The spin of three strongly repelling electrons on a seven-site cluster with 18 bonds

The seven sites have one orbital each, and the 18 bonds are 1–2–…–7, 1–3, 1–4, 1–5, 1–7, 2–5, 2–6, 2–7, 3–6, 3–7, 4–6, 4–7 and 5–7. The Hamiltonian is H = −t Σ hᵢⱼ + U Σ nᵢ↑nᵢ↓, where hᵢⱼ = Σσ (c†ᵢσ cⱼσ + h.c.) hops along a bond. Here t = −1, so energies are in units of |t|.

This finite Hubbard model holds three electrons, and E(S) is its lowest energy with total spin S. Which spin does the ground state have at large U, and from which U on can that be proved?

Each U that suffices for the proof is rounded up (after a tiny safety margin that can shift even round values), and any U up to which a trial state wins is rounded down. Ratios come from the printed numbers.

The one-electron levels are −2 (twice), −1.1623, 0 (three times) and 5.1623. The fully polarized state fills the lowest three, for an energy of −5.1623 at any U. Let T be the hopping, P project on states with no doubly occupied site, and Q = 1 − P. At U = ∞ only PTP is left.

S | multiplets in P | in Q | lowest of T | lowest of PTP
1/2 | 70 | 42 | −6.0000 | −4.7913
3/2 | 35 | 0 | −5.1623 | −5.1623

The quartet wins at U = ∞, and since that state feels no repulsion, its energy E* ≈ −5.1623 is an upper bound at every U. For another spin, let γ be the height of PTP above E*, and κ the depth of T below E*, so that Q(H − E*)Q ≥ U − κ. With B = QTP, the Schur complement shows that this spin lies above E* once U > κ + ‖B(PTP − E*)⁻¹B†‖, and more crudely once U > κ + ‖B‖²/γ. For S = 1/2 the crude value is about 0.8377 + 23.506/0.3710. Keeping all of QHQ gives the exact U at which the spin passes E*. Each value is rounded up and verified (0.02 s in all), and covers every larger U.

S | κ | γ | ‖B‖² | U that suffices: crude | with the resolvent | with all of QHQ
1/2 | 0.8377 | 0.3710 | 23.506 | 64.2 | 9.6 | 5.45

So the ground state is a quartet for every U ≥ 5.45. The crude test asks for 12 times that, and the resolvent for 1.76 times. A trial state with S = 1/2 beats E* at U = 5.44 and below. Uncertified values of E(S) − E*, for the spins that depend on U, are:

U | S = 1/2
0.5 | −0.684
1 | −0.554
2 | −0.353
5 | −0.029
10 | 0.176
20 | 0.311

Other electron numbers N < 7 go the same way.

N | E* | other S | κ | γ | ‖B‖² | U with the resolvent | with all of QHQ
2 | −4.0000 (S = 1) | 0 | 0.0000 | 0.4746 | 20.74 | 4.01 | 0.01
4 | −5.5823 (S = 1) | 0 | 2.4177 | 0.2593 | 28.54 | 26 | 20.4
4 | the same | 2 | −0.4200 | 0.4200 | 0.00 | 0 | 0
5 | −6.0884 (S = 1/2) | 3/2 | 1.0739 | 0.5089 | 24.00 | 10.7 | 6.83
5 | the same | 5/2 | −0.9261 | 0.9261 | 0.00 | 0 | 0
6 | −5.1623 (S = 3) | 0 | 5.1623 | 1.5165 | 32.00 | 14.2 | 8.01
6 | the same | 1 | 4.0000 | 1.1371 | 28.00 | 15.1 | 9.61
6 | the same | 2 | 2.0000 | 0.6141 | 20.00 | 14.5 | 10.5